Two-dimensional H in a strip of width 0.5: a lower bound from the local energy, built term by term

An electron moves in the xz plane at distance r from a nucleus of charge 1 fixed at the origin. A hard wall confines it to −0.25 ≤ z ≤ 0.25. E is the ground-state energy. In atomic units
  H = −∇²/2 + V, with V = −1/r.
A large variational calculation gives E ≈ 13.4887 (computed). The task is to prove a lower bound without a basis set.

The configurations are |z| ≤ r with −0.25 ≤ z ≤ 0.25. The lowest state is unique and has no nodes, so it is a function of r and z that is even in z. With Δ = ∇²,
  |∇r|² = 1, |∇z|² = 1, ∇r·∇z = z/r, Δr = 1/r, Δz = 0.

The local energy of φ = exp(−S) is
  W = Hφ/φ = V + ΔS/2 − |∇S|²/2.
For any state ψ of this form, integration by parts gives ⟨ψ|H − W|ψ⟩ = ∫|∇ψ − ψ∇φ/φ|²/2 ≥ 0, so E ≥ inf W (Barta's inequality). Here S must be finite inside the region. It may have cusps, but no kink across a line, which would add a delta function to W. W is concave in the coefficients of S, so optimizing them is a convex problem with one constraint for each configuration, and only a few constraints are active. Adding a multiple of f to S changes W at the rate Δf/2 − ∇S·∇f. It can raise the best bound by at most its coefficient times the sum of these rates, weighted by the active constraints' Lagrange multipliers. Limits are for ε → 0⁺. Where W diverges, the constraint is that its leading coefficient is not negative, and the rates are those of that coefficient. The rates use the printed coefficients. Multipliers and optimized values are only computed. The multipliers add up to 1, apart from those where W diverges, and negligible ones are left out. “Proved” means that W ≥ the bound, with its denominators cleared, was verified rigorously for all configurations by Bernstein subdivision. Proved bounds are rounded down, and the gaps and their percentages come from the bounds and E as printed.

Start with S = αr + β ln(1/16 − z²), for which
  W = (α − 2)/(2r) − α²/2 − β/(1/16 − z²) + 2αβz²/(r(1/16 − z²)) − 2(β² + β)z²/(1/16 − z²)².
With β = −0.9 and α = 2, E ≥ 8.8 is proved, which leaves a gap of 4.7 to the computed E.
At the optimum, the active constraints are:
  (1) r = 0.121, z = 0.121 (along +z): multiplier 1
  (2) r = ε, z = 0 (at the origin, at 90° to +z): εW → α/2 − 1, multiplier 5.1
Constraint (1) lies on r = z, where
  W = (α − 2)/(2z) − 16β/(1 − 16z²) − 512βz²/(1 − 16z²)² − (α − 32βz/(1 − 16z²))²/2.

Each new term comes from a scan of simple ones, with constants sized from the variational wave function. Every candidate in turn is added, with all the coefficients roughly optimized, and one is picked by how much of the gap it closes, with a penalty for a long Δf. The other candidates shown are sampled afterwards, favouring those that gain, but leaving out any that beat it or nearly tie. Pairs of the candidates shown are tried too, though some may be skipped. A pair is kept only if it looks clearly better than those tried that include the term picked and have no tiny coefficient. The search also tries dropping a term that it added earlier, or changing any constant in it. These tries are reported only when they are adopted.

Round 1. About 30 candidates are tried for a term γf, including these:
  f = z²/(0.1 + r), Δf = 2/(0.1 + r) − 5z²/(r(0.1 + r)²) + 2z²/(0.1 + r)³.
  f = z⁴, Δf = 12z².
  f = ln(0.02 + z²), Δf = 2/(0.02 + z²) − 4z²/(0.02 + z²)².
  f = ln(0.02 + r² − z²), Δf = 2/(0.02 + r² − z²) − 4r²/(0.02 + r² − z²)² + 4z²/(0.02 + r² − z²)².
  f = ln(0.1 + r), Δf = 1/(r(0.1 + r)) − 1/(0.1 + r)².
  f = z², Δf = 2.
With all the coefficients optimized again:
  f | rates at (1), (2) | weighted sum | best γ | bound
  z²/(0.1 + r) | −5.5, 0 | −5.5 | −0.63 | 11.6
  z⁴ | 0.041, 0 | 0.041 | 58 | 10.3
  ln(0.02 + z²) | −41, 0 | −41 | −0.057 | 10.9
  ln(0.02 + r² − z²) | 50, 0 | 50 | 0.067 | 11.1
  ln(0.1 + r) | −21, 5 | 4.5 | 0.045 | 9.0
  z² | −0.59, 0 | −0.59 | −3.6 | 9.6
Keep z²/(0.1 + r), so that S = αr + β ln(1/16 − z²) + γz²/(0.1 + r).
With γ = −0.6, β = −1 and α = 2.23, E ≥ 11.59 is proved, which leaves a gap of 1.9.
At the optimum, the active constraints are:
  (1) r = 0.09, z = 0 (at 90° to +z): W = −α²/2 + 50α/9 − 16β + 100γ/19 − 100/9, multiplier 0.57
  (2) r = 0.138, z = 0.138 (along +z): multiplier 0.43
  (3) r = 0.25, z = 0.25 − ε (at the wall, along +z): ε²W → −β²/2 − β/2, multiplier 11
Constraint (1) lies on z = 0, where
  W = (α − 2)/(2r) − α²/2 − 16β + γ/(0.1 + r).

Round 2. About 30 candidates are tried for a term δf, including these:
  f = ln(0.05 + r² − z²), Δf = 2/(0.05 + r² − z²) − 4r²/(0.05 + r² − z²)² + 4z²/(0.05 + r² − z²)².
  f = ln(0.01 + z²), Δf = 2/(0.01 + z²) − 4z²/(0.01 + z²)².
  f = z².
  f = z⁴/(0.1 + r)², Δf = 12z²/(0.1 + r)² − 18z⁴/(r(0.1 + r)³) + 6z⁴/(0.1 + r)⁴.
  f = r², Δf = 4. It makes ε²W → −2δ² at r = 1/ε, z = 0, so δ = 0.
With all the coefficients optimized again:
  f | rates at (1), (2), (3) | weighted sum | best δ | bound
  ln(0.05 + r² − z²) | 5.5, 20, 0 | 12 | 0.074 | 12.23
  ln(0.01 + z²) | 100, −88, 0 | 19 | 0.0088 | 11.78
  z² | 1, −1.23, 0 | 0.041 | no gain (meaning under about 1% of what is left to gain)
  z⁴/(0.1 + r)² | 0, −0.46, 0 | −0.20 | −0.88 | 11.72
Keep ln(0.05 + r² − z²), so that S = αr + β ln(1/16 − z²) + γz²/(0.1 + r) + δ ln(0.05 + r² − z²).
With δ = 0.07, γ = −0.35, β = −1 and α = 2.01, E ≥ 12.17 is proved, which leaves a gap of 1.3.
At the optimum, the active constraints are:
  (1) r = 0.225, z = 0 (at 90° to +z): multiplier 0.653
  (2) r = 0.127, z = 0.127 (along +z): multiplier 0.34
  (3) r = 0.003, z = 0 (at 90° to +z): multiplier 0.007
  (4) r = 0.25, z = 0.25 − ε (at the wall, along +z): ε²W → −β²/2 − β/2, multiplier 19

Round 3. About 30 candidates are tried for a term ηf, including these:
  f = ln(3/1000 + z²), Δf = 2/(3/1000 + z²) − 4z²/(3/1000 + z²)².
  f = z⁴/(0.1 + r)².
  f = z⁴/(0.5 + r)², Δf = 12z²/(0.5 + r)² − 18z⁴/(r(0.5 + r)³) + 6z⁴/(0.5 + r)⁴.
  f = z²/(0.02 + r²), Δf = 2/(0.02 + r²) − 12z²/(0.02 + r²)² + 8r²z²/(0.02 + r²)³.
  f = ln(0.02 + z²).
With all the coefficients optimized again:
  f | rates at (1), (2), (3), (4) | weighted sum | best η | bound
  ln(3/1000 + z²) | 330, −130, 330, 0 | 170 | 0.00087 | 12.31
  z⁴/(0.1 + r)² | 0, −0.23, 0, 0 | −0.078 | −0.67 | 12.25
  z⁴/(0.5 + r)² | 0, 0.041, 0, 0 | 0.014 | 1.8 | 12.24
  z²/(0.02 + r²) | 14, −52, 50, 0 | −8.2 | −0.034 | 12.38
  ln(0.02 + z²) | 50, −48, 50, 0 | 17 | 0.015 | 12.43
Keep ln(0.02 + z²), so that S = αr + β ln(1/16 − z²) + γz²/(0.1 + r) + δ ln(0.05 + r² − z²) + η ln(0.02 + z²).
With η = 0.015, δ = 0.09, γ = −0.44, β = −1 and α = 2.01, E ≥ 12.39 is proved, which leaves a gap of 1.1.
At the optimum, the active constraints are:
  (1) r = 0.192, z = 0.059 (at 72° to +z): multiplier 0.72
  (2) r = 0.133, z = 0.133 (along +z): multiplier 0.26
  (3) r = 0.008, z = 0 (at 90° to +z): multiplier 0.02
  (4) r = 0.25, z = 0.25 − ε (at the wall, along +z): ε²W → −β²/2 − β/2, multiplier 18

Round 4. About 30 candidates are tried for a term ζf, including these:
  f = ln(0.02 + r²), Δf = 200/(1 + 50r²)².
  f = ln(0.02 + r² − z²).
  f = ln(0.2 + r² − z²), Δf = 2/(0.2 + r² − z²) − 4r²/(0.2 + r² − z²)² + 4z²/(0.2 + r² − z²)².
  f = z⁴/(0.5 + r)².
With all the coefficients optimized again:
  f | rates at (1), (2), (3), (4) | weighted sum | best ζ | bound
  ln(0.02 + r²) | −7.8, −26, 98, 0 | −10 | −0.029 | 12.63
  ln(0.02 + r² − z²) | −20.6, 50, 47.9, 0 | −0.87 | no gain
  ln(0.2 + r² − z²) | −0.58, 5, 4.8, 0 | 0.98 | 0.20 | 12.56
  z⁴/(0.5 + r)² | 0.038, 0.026, 0, 0 | 0.034 | 2.7 | 12.48
Keep ln(0.02 + r²), so that S = αr + β ln(1/16 − z²) + γz²/(0.1 + r) + δ ln(0.05 + r² − z²) + η ln(0.02 + z²) + ζ ln(0.02 + r²).
With ζ = −0.03, η = 0.015, δ = 0.15, γ = −0.19, β = −1 and α = 2, E ≥ 12.62 is proved, which leaves a gap of 0.87.

In all, S = 2r − ln(0.0625 − z²) − 0.19z²/(0.1 + r) + 0.15 ln(0.05 + r² − z²) + 0.015 ln(0.02 + z²) − 0.03 ln(0.02 + r²)
gives E ≥ 12.62. The gap is 19% of the first one. Optimized, all the terms give 12.63, and leaving out one that was added earlier would give:
  without z²/(0.1 + r): 12.60
  without ln(0.05 + r² − z²): 11.95
  without ln(0.02 + z²): 12.42